Ground-state conditions on ⟨XX + YY⟩ for the spin-1/2 XY model in a field on the Union Jack lattice, J = (0.5, 1), h = 1.2

Spins 1/2 with Pauli matrices X, Y, Z sit on the infinite Union Jack lattice (the dual of the tiling 4.8²). Its 2D cell has two sites (A, B), and A(1,0) is A shifted by (1,0) cells. Each cell's six bonds form two symmetry classes:
class 1, J₁ = 0.5: A–A(1,0), A–A(0,1) (making a connected net)
class 2, J₂ = 1: A–B, A–B(1,0), A–B(0,−1), A–B(1,−1) (making a connected net)
H = Σ J (XᵢXⱼ + YᵢYⱼ) − h Σ Zᵢ counts each bond once, with h = 1.2. Bound t₁, the mean of ⟨XX + YY⟩ over the class-1 bonds, from both sides, for every periodic state that has the least energy per site, e.

Bounds and ranges are rounded outwards (lower ends down, upper ends up), and a tiny safety margin can shift even round values. Widths and percentages come from the printed numbers.

Let t₁, t₂ be the means of ⟨XX + YY⟩ over each class and m(A), m(B) those of ⟨Z⟩ over each letter's sites. Then e = 0.5 t₁ + 2t₂ − 0.6 m(A) − 0.6 m(B). Averaged over spin rotations about z, a bond has ⟨XX⟩ = ⟨YY⟩ = t/2. A ground state is stationary, ⟨[H, O]⟩ = 0 for any local O. It is also stable, ⟨P†[H, P]⟩ ≥ 0, as no local operator P can lower its energy (Bratteli–Kishimoto–Robinson). Both conditions are linear in the state, so they survive averaging over symmetries.

Call A site 0 and its neighbours A(1,0), A(−1,0), A(0,1), A(0,−1), B, B(1,0), B(0,−1), B(1,−1) sites 1 to 8. Then
  [H, X₀]/2i = −1.2 Y₀ − 0.5 Z₀Y₁ − 0.5 Z₀Y₂ − 0.5 Z₀Y₃ − 0.5 Z₀Y₄ − Z₀Y₅ − Z₀Y₆ − Z₀Y₇ − Z₀Y₈
  [H, Y₀]/2i = 1.2 X₀ + 0.5 Z₀X₁ + 0.5 Z₀X₂ + 0.5 Z₀X₃ + 0.5 Z₀X₄ + Z₀X₅ + Z₀X₆ + Z₀X₇ + Z₀X₈
For P = aX₀ + ibY₀, stability reads a²(1.2 m(A) − t₁ − 2t₂) + 2ab(−1.2) + b²(1.2 m(A) − t₁ − 2t₂) ≥ 0 for all real a and b. In particular a = ±b gives 2.4 m(A) − 2t₁ − 4t₂ − 2.4 ≥ 0 and 2.4 m(A) − 2t₁ − 4t₂ + 2.4 ≥ 0.

Any state bounds e from above. These repeat a unit along the given cell vectors, perhaps with commuting or disjoint gates on top, so that interval arithmetic can evaluate them on the infinite lattice.
optimized unit | repeated by | e ≤
two unentangled spins | (1,0) (0,1) | −1.7580
two spins with 6 commuting gates exp(−iθSᶻSᶻ), one a bond, in local axes | (1,0) (0,1) | −1.9087
one 16-site cluster | (2,2) (2,−2) | −1.8874
one 16-site cluster joined by three 4-site gates | (2,−2) (1,3) | −1.9258

The matrix ⟨P†Q⟩ over any list of operators is positive semidefinite in every state. A ground state averaged over symmetries keeps its energy, so entries can be equated under translations and 8 point operations, and many vanish or coincide by spin symmetries and time reversal. Optimizing over the remaining entries, or moments, is a semidefinite program, whose dual certificate is verified in interval arithmetic. Lists are centred on A and B, with 1 included, and reach is the sum of an operator's sites' distances from the centre, in bonds. This positivity uses X, Y, Z to reach 3 (147+135); H's own bond strings to reach 4 (112+96); other Pauli strings on bonds to reach 2 (112+56). Stability uses X, Y, Z to reach 2 (75+63); bond strings to reach 1 (72+36). The equations come from those short products O of two listed operators whose commutator needs no new moment. Each row minimizes and maximizes t₁, and also e where no trial energy is assumed.
row | constraints | moments | equations | t₁ | width, of the possible 4 | e | seconds for t₁
1 | positivity, and e at most the unentangled state's | 597 | 0 | −0.550 to 1.074 | 41% | ≥ −2.0318 | 3
2 | positivity, and e at most the best trial state's | 597 | 0 | −0.067 to 0.961 | 26% | ≥ −2.0318 | 3
3 | positivity and stationarity, with no trial state | 597 | 5 | −1.158 to 1.158 | 58% | −2.0308 to 2.8872 | 2
4 | row 3, and stability for P on one site | 597 | 5 | −1.146 to 1.070 | 55% | −2.0308 to −1.1999 | 4
5 | row 3, and stability for sums of one-site operators | 617 | 7 | −1.105 to 0.964 | 52% | −2.0308 to −1.1999 | 4
6 | row 5, with bond strings in those sums | 1247 | 61 | −1.059 to 0.923 | 50% | −2.0308 to −1.1999 | 7
7 | row 6 without stationarity | 1247 | 0 | −1.069 to 0.932 | 50% | −2.0318 to −1.1999 | 5
8 | row 6, and e at most the best trial state's | 1247 | 61 | −0.045 to 0.909 | 24% | ≥ −2.0308 | 5
9 | row 8 with longer lists | 3078 | 131 | 0.201 to 0.846 | 16% | ≥ −1.9874 | 38

Row 9 takes products of spins two steps apart to reach 2 (324+162) for positivity and X, Y, Z to reach 3 (147+135) for stability. The trial energy alone (row 2) leaves a window of 1.028, stability and stationarity alone (row 6) leave 1.982, and together (row 8) they leave 0.954. With no wavefunction at all, the conditions prove e ≤ −1.1999, which is weaker than even the unentangled state.

The rows' certificates aren't printed. Row 9 gives the best lower bound on e, and a trial state the best upper one. So −1.9874 ≤ e ≤ −1.9258, which is 0.1678 to 0.2294 below the unentangled state's −1.7580. Diagonalizing 16 sites with periods (2,2) (2,−2) gives an uncertified −1.9706.
The result is 0.201 ≤ t₁ ≤ 0.846, from row 9. The unentangled state has 0.745, and the best trial state has 0.720. Row 8 also bounds other symmetry-averaged means:
mean | proved range
t₂ | −1.085 to −0.735
m(A) | 0.072 to 0.576
m(B) | 0.017 to 0.468
XX on A–A(1,1) (2 steps apart) | 0.127 to 0.626
XX on A–B(−1,0) (2 steps apart) | −0.507 to −0.037
XX on A–B(−1,1) (3 steps apart) | −0.558 to 0.158

At other fields, row 6 needs no trial state to give:
h | t₁ | e | width of e's range, relative to its lower end
0.45 | −1.095 to 1.041 | −1.8720 to −0.6277 | 66%
0.7 | −1.083 to 1.011 | −1.9105 to −0.7655 | 60%
0.95 | −1.071 to 0.972 | −1.9636 to −0.9571 | 51%
1.45 | −1.038 to 0.866 | −2.1123 to −1.4499 | 31%
1.7 | −0.966 to 0.804 | −2.2088 to −1.6999 | 23%
2.2 | −0.331 to 0.666 | −2.4505 to −2.1999 | 10%